Two-electron density-matrix bounds for H₂AsO, (7e, 6o)

The model geometry is Cs, with these bond lengths in Å: As–O 1.68; each As–H 1.53. Angles: H1–As–H2 99°, H1–As–O 107°. H is the Coulomb Hamiltonian of 7 electrons in the 6 natural orbitals of a ²A′ CASSCF/def2-SVP solution, with 18 inner orbitals (13 a′, 5 a″) kept full. This finite model is defined by its integrals in double precision, and its lower bounds say nothing about the continuum.

Orbitals (Cs labels; main atomic weights):
1 (a′): on As; As 4s 59%, As 4p 29%
2 (a′): σ(As–H); As 4p 49%, H 1s 40%
3 (a″): σ(As–H); H 1s 57%, As 4p 39%
4 (a′): O 2p
5 (a′): σ*(As–H); H 1s 48%, As 4p 28%
6 (a″): σ*(As–H); As 4p 52%, H 1s 41%

The determinant Φ with occupations |222100⟩ and unpaired spins up lies at −2309.8115 hartree. E is H's lowest doublet eigenvalue, in millihartree (mEh) from there, and −E will be called the correlation energy. How closely does each positivity condition bound E, and what does it forbid?

Energy bounds are rounded outwards (lower ones down, upper ones up). The gaps and percentages that follow come from the printed numbers, and are rounded down where marked ≥.

⟨H⟩ is linear in the one- and two-electron density matrices (the moments), so its minimum under conditions that every state obeys is a lower bound, here certified in interval arithmetic. The minimizing moments are called the optimum. With annihilators a, occupations n = a†a and their total N, ⟨B†B⟩ ≥ 0 for any linear combination B of monomials aa (D), a†a† (Q) or a†a (G). For aaa (T1) or a†aa (T2), the three-electron terms cancel in ⟨B†B + BB†⟩ ≥ 0. With S_z = S = 1/2, the sum rules are ⟨X(N↑ − 4)⟩ = ⟨X(N↓ − 3)⟩ = ⟨XS₊⟩ = 0 for X = 1 or a†a. They fix 6 ↑↑, 12 ↑↓ and 3 ↓↓ electron pairs, and 1, 6 and 3 hole pairs. The 500 distinct moments fill blocks of these sizes.
operators | A′ | A″
D, Q, ΔS_z = 0 | 20 | 16
D, Q, ΔS_z = ±1 | 7 | 8
G, ΔS_z = 0 | 40 | 32
G, ΔS_z = ±1 | 20 | 16
T1, ΔS_z = ±1/2 | 44 | 46
T1, ΔS_z = ±3/2 | 8 | 12
T2, ΔS_z = ±1/2 | 156 | 150
T2, ΔS_z = ±3/2 | 44 | 46

H couples Φ by V = 113 mEh to a function with occupations |211111⟩ that lies Δ = 1471 above it, so those two alone reach about Δ/2 − √(V² + Δ²/4) = −8.6. Full CI (108 ²A′ functions) gives a state Ψ with the leading weights |222100⟩ 0.971, |211111⟩ 0.0094, |220102⟩ 0.0043, |220120⟩ 0.0042, |202120⟩ 0.0033, |212110⟩ 0.0014 and occupations 1.996, 1.979, 1.970, 1.000, 0.029, 0.025. Ψ proves E ≤ −34.0931 and is numerically exact, so a lower bound's gap to that is its own slack. Among cheaper upper bounds, CISD (45 functions) gives −33.55, CISDT (88 functions) gives −33.72 and CISDTQ (106 functions) gives −34.0930, with excitations counted by orbital occupations.

In the ladder, Pauli caps each spin orbital at one electron. An eigenvalue is the least value of a condition's mean square over B with coefficients of norm 1, and the last column has those below −10⁻⁵ of the next two conditions, at each optimum.
conditions | E ≥ | gap | gap over −E | seconds | eigenvalues
D | −1916 | 1881.9069 | 5520% | 0.2 | Q −2.5, G −8.7
D+Pauli | −1242 | 1207.9069 | 3543% | 0.1 | Q −1.0, G −3.0
DQ | −53.31 | 19.2169 | 56% | 0.2 | G −0.062, T1 −0.042
DG | −41.25 | 7.1569 | 21% | 0.3 | Q −0.020, T1 −0.021
DQG | −36.46 | 2.3669 | 6.9% | 0.3 | T1 −0.0031, T2 −0.0049
DQG+T1 | −34.461 | 0.3679 | 1.1% | 0.6 | T2 −0.00060
DQG+T2 | −34.1028 | 0.0097 | 0.028% | 3.6 | T1 −0.00001
DQG+T1+T2 | −34.1009 | 0.0078 | 0.023% | 3.4 | –

D alone lets orbital 3 [σ(As–H)] hold 3.44 electrons, and Pauli closes 36% of the D gap.

The D+Pauli optimum violates Q, for example on orbitals 2, 3 [σ(As–H)]. For B = a†₂↑a†₃↑, B†B = (1−n₂↑)(1−n₃↑) = 1 − n₂↑ − n₃↑ + n₂↑n₃↑ has the rounded mean 0.000 in Ψ, but −0.776 in that optimum. In all, Q closes 98% of the D+Pauli gap. Imposing this inequality alone gives E ≥ −1239, or 0.3% of the gain from Q. All of Q on these 2 orbitals gives E ≥ −1181, or 5.1% of that gain.

The DQ optimum violates G, for example on orbitals 5, 6 [σ*(As–H)]. Take B₁ = a†₅↑a₆↓ and B₂ = a†₆↑a₅↓.
rounded mean of | Ψ | DQ
B₁†B₁ = (1−n₅↑)n₆↓ = n₆↓ − n₅↑n₆↓ | 0.007 | 0.000
B₂†B₂ = n₅↓(1−n₆↑) = n₅↓ − n₅↓n₆↑ | 0.008 | −0.001
B₁†B₂ = a†₆↓a₅↑a†₆↑a₅↓ = −a†₆↑a†₆↓a₅↓a₅↑ | −0.006 | −0.011
The last column's −0.001 for B₂ is already impossible, and the cross term makes it worse. For B = B₁ + B₂, ⟨B†B⟩ = 0.000 − 0.001 − 2×0.011 = −0.023, against 0.003 in Ψ. In all, G closes 88% of the DQ gap. Imposing this 2×2 block alone gives E ≥ −52.13, or 7.0% of the gain from G. All of G on these 2 orbitals gives E ≥ −50.46, or 17% of that gain.

The DG optimum violates Q, for example on orbitals 1 [on As] and 6 [σ*(As–H)]. For B = a†₁↑a†₆↓, B†B = (1−n₁↑)(1−n₆↓) = 1 − n₁↑ − n₆↓ + n₁↑n₆↓ has the rounded mean 0.000 in Ψ, but −0.002 in that optimum. In all, Q closes 67% of the DG gap. Imposing this inequality alone gives E ≥ −40.96, or 6.1% of the gain from Q. All of Q on these 2 orbitals gives E ≥ −40.62, or 13% of that gain.

The DQG optimum violates T1, for example on orbitals 3 [σ(As–H)], 4 [O 2p] and 5, 6 [σ*(As–H)]. Take B₁ = a₆↓a₄↓a₃↑ and B₂ = a₆↓a₅↓a₃↑ (braces are anticommutators).
rounded mean of | Ψ | DQG
{B₁†, B₁} = n₃↑n₄↓n₆↓ + (1−n₃↑)(1−n₄↓)(1−n₆↓) = 1 − n₃↑ − n₄↓ − n₆↓ + n₃↑n₄↓ + n₃↑n₆↓ + n₄↓n₆↓ | 0.0065 | 0.0044
{B₂†, B₂} = n₃↑n₅↓n₆↓ + (1−n₃↑)(1−n₅↓)(1−n₆↓) | 0.0011 | 0.0008
{B₁†, B₂} = [n₃↑n₆↓ − (1−n₃↑)(1−n₆↓)]a†₄↓a₅↓ = −(1 − n₃↑ − n₆↓)a†₄↓a₅↓ | −0.0023 | −0.0029
In the last column the cross term's size exceeds the Cauchy–Schwarz limit √(0.0044×0.0008) = 0.0019. For B = B₁ + 2B₂, ⟨B†B + BB†⟩ = 0.0044 + 4×0.0008 − 4×0.0029 = −0.0040, against 0.0017 in Ψ. In all, T1 closes 84% of the DQG gap. Imposing this 2×2 block alone gains next to nothing. All of T1 on these 4 orbitals gives E ≥ −36.42, or 2.0% of the gain from T1.

The DQG optimum violates T2, for example on orbitals 3 [σ(As–H)], 4 [O 2p] and 5 [σ*(As–H)]. Take B₁ = a†₅↑a₄↑a₃↑ and B₂ = a†₃↓a₄↓a₄↑.
rounded mean of | Ψ | DQG
{B₁†, B₁} = n₃↑n₄↑(1−n₅↑) + (1−n₃↑)(1−n₄↑)n₅↑ = n₅↑ + n₃↑n₄↑ − n₃↑n₅↑ − n₄↑n₅↑ | 0.9769 | 0.9791
{B₂†, B₂} = (1−n₃↓)n₄↑n₄↓ + n₃↓(1−n₄↑)(1−n₄↓) | 0.0014 | 0.0001
{B₁†, B₂} = [n₄↑ + (1−n₄↑)]a†₃↑a†₃↓a₅↑a₄↓ = a†₃↑a†₃↓a₅↑a₄↓ | 0.0230 | 0.0259
In the last column the cross term's size exceeds the Cauchy–Schwarz limit √(0.9791×0.0001) = 0.0099. For B = B₁ − 24B₂, ⟨B†B + BB†⟩ = 0.9791 + 576×0.0001 − 48×0.0259 = −0.2065, against 0.6793 in Ψ. In all, T2 closes 99.6% of the DQG gap. Imposing this 2×2 block alone gains next to nothing. All of T2 on these 3 orbitals gains next to nothing.

The DQG+T1 optimum violates T2, for example on orbitals 1 [on As], 2, 3 [σ(As–H)] and 5, 6 [σ*(As–H)]. Take B₁ = a†₂↓a₅↑a₁↑, B₂ = a†₁↓a₆↑a₃↑ and B₃ = a†₆↓a₆↑a₅↑, with {B₁†, B₂} = 0.
rounded mean of | Ψ | DQG+T1
{B₁†, B₁} = n₁↑(1−n₂↓)n₅↑ + (1−n₁↑)n₂↓(1−n₅↑) = n₂↓ − n₁↑n₂↓ + n₁↑n₅↑ − n₂↓n₅↑ | 0.008073 | 0.008300
{B₂†, B₂} = (1−n₁↓)n₃↑n₆↑ + n₁↓(1−n₃↑)(1−n₆↑) | 0.008251 | 0.007740
{B₃†, B₃} = n₅↑n₆↑(1−n₆↓) + (1−n₅↑)(1−n₆↑)n₆↓ | 0.000214 | 0.000114
{B₁†, B₃} = −[n₅↑ + (1−n₅↑)]a†₁↑a†₆↓a₆↑a₂↓ = −a†₁↑a†₆↓a₆↑a₂↓ | −0.000361 | −0.000414
{B₂†, B₃} = [n₆↑ + (1−n₆↑)]a†₃↑a†₆↓a₅↑a₁↓ = a†₃↑a†₆↓a₅↑a₁↓ | −0.000888 | −0.000973
For B = B₁ + 2B₂ + 14B₃, the last column gives ⟨B†B + BB†⟩ = 0.008300 + 4×0.007740 + 196×0.000114 − 28×0.000414 − 56×0.000973 = −0.004476, against 0.023185 in Ψ. In all, T2 closes 98% of the DQG+T1 gap. Imposing this 3×3 block alone gains next to nothing. All of T2 on these 5 orbitals gives E ≥ −34.389, or 20% of the gain from T2.

The optima's moments, here and above, are uncertified. In this selection, n with no arrow counts both spins, and S is an orbital's spin.
rounded mean of | Ψ | DQG+T1+T2 | DQG+T1 | DQG | DQ
n₁ | 1.996 | 1.996 | 1.996 | 1.994 | 1.982
n₂ | 1.979 | 1.979 | 1.978 | 1.977 | 1.970
n₃ | 1.970 | 1.970 | 1.970 | 1.970 | 1.967
n₄ | 1.000 | 1.000 | 1.000 | 1.001 | 1.012
n₅ | 0.029 | 0.029 | 0.030 | 0.030 | 0.037
n₆ | 0.025 | 0.025 | 0.025 | 0.028 | 0.033
a†₆↑a†₆↓a₃↓a₃↑ | −0.066 | −0.066 | −0.067 | −0.076 | −0.092
a†₅↑a†₅↓a₃↓a₃↑ | −0.064 | −0.064 | −0.064 | −0.062 | −0.081
a†₅↑a†₅↓a₂↓a₂↑ | −0.057 | −0.057 | −0.059 | −0.069 | −0.091
S₅·S₆ | −0.007 | −0.007 | −0.007 | −0.005 | −0.003
S₂·S₃ | −0.007 | −0.007 | −0.007 | −0.006 | −0.008

So −34.1009 ≤ E ≤ −34.0931. CISD provably holds at least 33.55/36.46 ≥ 92.0% of the correlation energy by DQG, and 33.55/34.1009 ≥ 98.3% by DQG+T1+T2.